Bounds on the charge gap of tetrathiafulvalene in the Pariser–Parr–Pople model

The molecule is C₆H₄S₄, with the SMILES C1=CSC(=C2SC=CS2)S1. Its 10 heavy atoms, numbered in that order, have one π orbital each, and the 11 bonds are 1–2–…–9, 1–10, 4–10 and 5–9. The Hamiltonian is H = −t Σ hᵢⱼ + Σ εᵢnᵢ + U Σ nᵢ↑nᵢ↓ + Σ Vᵢⱼ(nᵢ − zᵢ)(nⱼ − zⱼ), where hᵢⱼ = Σσ (c†ᵢσ cⱼσ + h.c.) hops along a bond. Here t = 2.4 eV and U = 11.26 eV. The site energy εᵢ is −8 eV on sulfurs 3, 6, 9 and 10, and 0 elsewhere. The core charge zᵢ is 2 on atoms 3, 6, 9 and 10, and 1 elsewhere. The geometry is idealized as flat, with bonds of 1.4 Å, regular rings and radial bonds from the rings; 3–4–5–6 is trans. The last sum has each pair of atoms once. At r Å apart, Vᵢⱼ is Ohno's form U/√(1 + (Ur/14.4)²) rounded to 0.01 eV, which at the shortest distances gives 7.59 eV at 1.40 Å, 5.54 eV at 2.265 Å and 5.14 eV at 2.49 Å.

E(N) is the lowest energy of this finite lattice model with N π electrons and any spin. We bound Δ = E(15) + E(13) − 2E(14), the model's ionization energy less its electron affinity.

Bounds are rounded outwards (lower ones down, upper ones up). Differences and percentages come from the printed numbers.

The Hückel levels are −10.2120, −9.7347, −8.5271 (twice), −2.4000, −1.7606, −0.1880, 2.9271 (twice) and 3.4952 eV, so 14 free electrons close a shell below a gap of 3.1151 eV. The interaction alone is least for occupations such as 2212202200, 2212212200 and 2212212210, with 13, 14 and 15 electrons.

energy | N = 13 | N = 14 | N = 15 | second difference
free electrons | −82.5110 | −82.6990 | −79.7719 | 3.1151
least interaction energy | −5.32 | 3.21 | 18.04 | 6.3
best determinant found (upper bounds) | −46.853 | −39.725 | −27.353 | 5.244
Lanczos vector (upper bounds) | −47.772 | −40.871 | −27.758 | 6.212

The Lanczos vectors have spins 1/2, 0 and 3/2. To prove Δ > 0, lower bounds on E(13) and E(15) must add up to more than 2×(−40.871) = −81.742 eV. For each N we minimize ⟨H⟩ over moments for which ⟨A†B⟩ is a positive semidefinite matrix and ⟨A†(Σnᵢ − N)⟩ = 0, averaging over the four permutations of the atoms that preserve H, and verify the dual solution in interval arithmetic. For N = 13 and 15 every multiplet has a member with total Sᶻ = ½, so that is fixed too. Rung 0 draws A and B from 1, cᵢσ, nᵢ, nᵢ↑nᵢ↓, cᵢ↑cᵢ↓ and the spins Sᵢ, and each later rung adds a family, all together with adjoints, spin-rotated images and i ↔ j.

rung | added | most moments | seconds | E(13) ≥ | E(14) ≥ | E(15) ≥ | Δ ≥ | Δ ≤
0 | – | 183 | 0.3 | −54.015 | −46.302 | −32.537 | −4.810 | 17.074
1 | nᵢ↓cᵢ↑ on the 10 atoms | 259 | 0.6 | −51.866 | −45.139 | −32.040 | −2.164 | 14.748
2 | c†c and cc on all 45 pairs (the D, Q and G conditions) | 2179 | 118 | −47.984 | −41.048 | −28.224 | 5.534 | 6.566
3 | Sᶻᵢcⱼ↑ + S⁻ᵢcⱼ↓ on the 11 bonds | 2383 | 124 | −47.984 | −41.048 | −28.224 | 5.534 | 6.566
4 | nᵢcⱼ↑ on the 11 bonds | 2772 | 138 | −47.981 | −41.048 | −28.224 | 5.537 | 6.566
5 | c†ⱼ↓cᵢ↑cᵢ↓ on the 11 bonds | 3318 | 173 | −47.966 | −41.042 | −28.224 | 5.552 | 6.554
6 | Sᶻᵢcₖ↑ + S⁻ᵢcₖ↓ on the 14 pairs i, k two bonds apart | 4244 | 234 | −47.943 | −41.008 | −28.201 | 5.598 | 6.486

Rung 2 is the first to prove Δ > 0. By the last, 14 electrons are favoured over both 13 and 15 for every chemical potential between −40.871 + 47.943 = 7.072 and −28.201 + 40.871 = 12.670 eV. From rung 2 on, the interaction provably widens the free gap of 3.1151 eV. Rung 2 shows that the determinants' 5.244 eV is too low. The last brackets on the three energies are 0.171, 0.137 and 0.443 eV wide, which makes that on Δ 0.888 eV wide, or 14% of the trial states' |Δ|.

Rung 4 gives these bounds when it is told less about the sector.

rung 4 with | E(13) ≥ | E(14) ≥ | E(15) ≥ | Δ ≥ | Δ ≤
no condition on Sᶻ | −48.150 | −41.048 | −28.305 | 5.287 | 6.566
only ⟨Σnᵢ⟩ = N | −48.151 | −41.051 | −28.320 | 5.271 | 6.572

These are some of the last rung's uncertified moments, with the symmetry-averaged trial states' in brackets.

moment | N = 13 | N = 14 | N = 15
⟨n₁⟩ | 1.206 (1.204) | 1.288 (1.276) | 1.496 (1.545)
⟨n₃⟩ | 1.333 (1.337) | 1.478 (1.490) | 1.524 (1.499)
⟨n₄⟩ | 1.424 (1.418) | 1.469 (1.468) | 1.460 (1.412)
Σ⟨nᵢ↑nᵢ↓⟩ | 3.837 (3.892) | 4.521 (4.557) | 5.215 (5.247)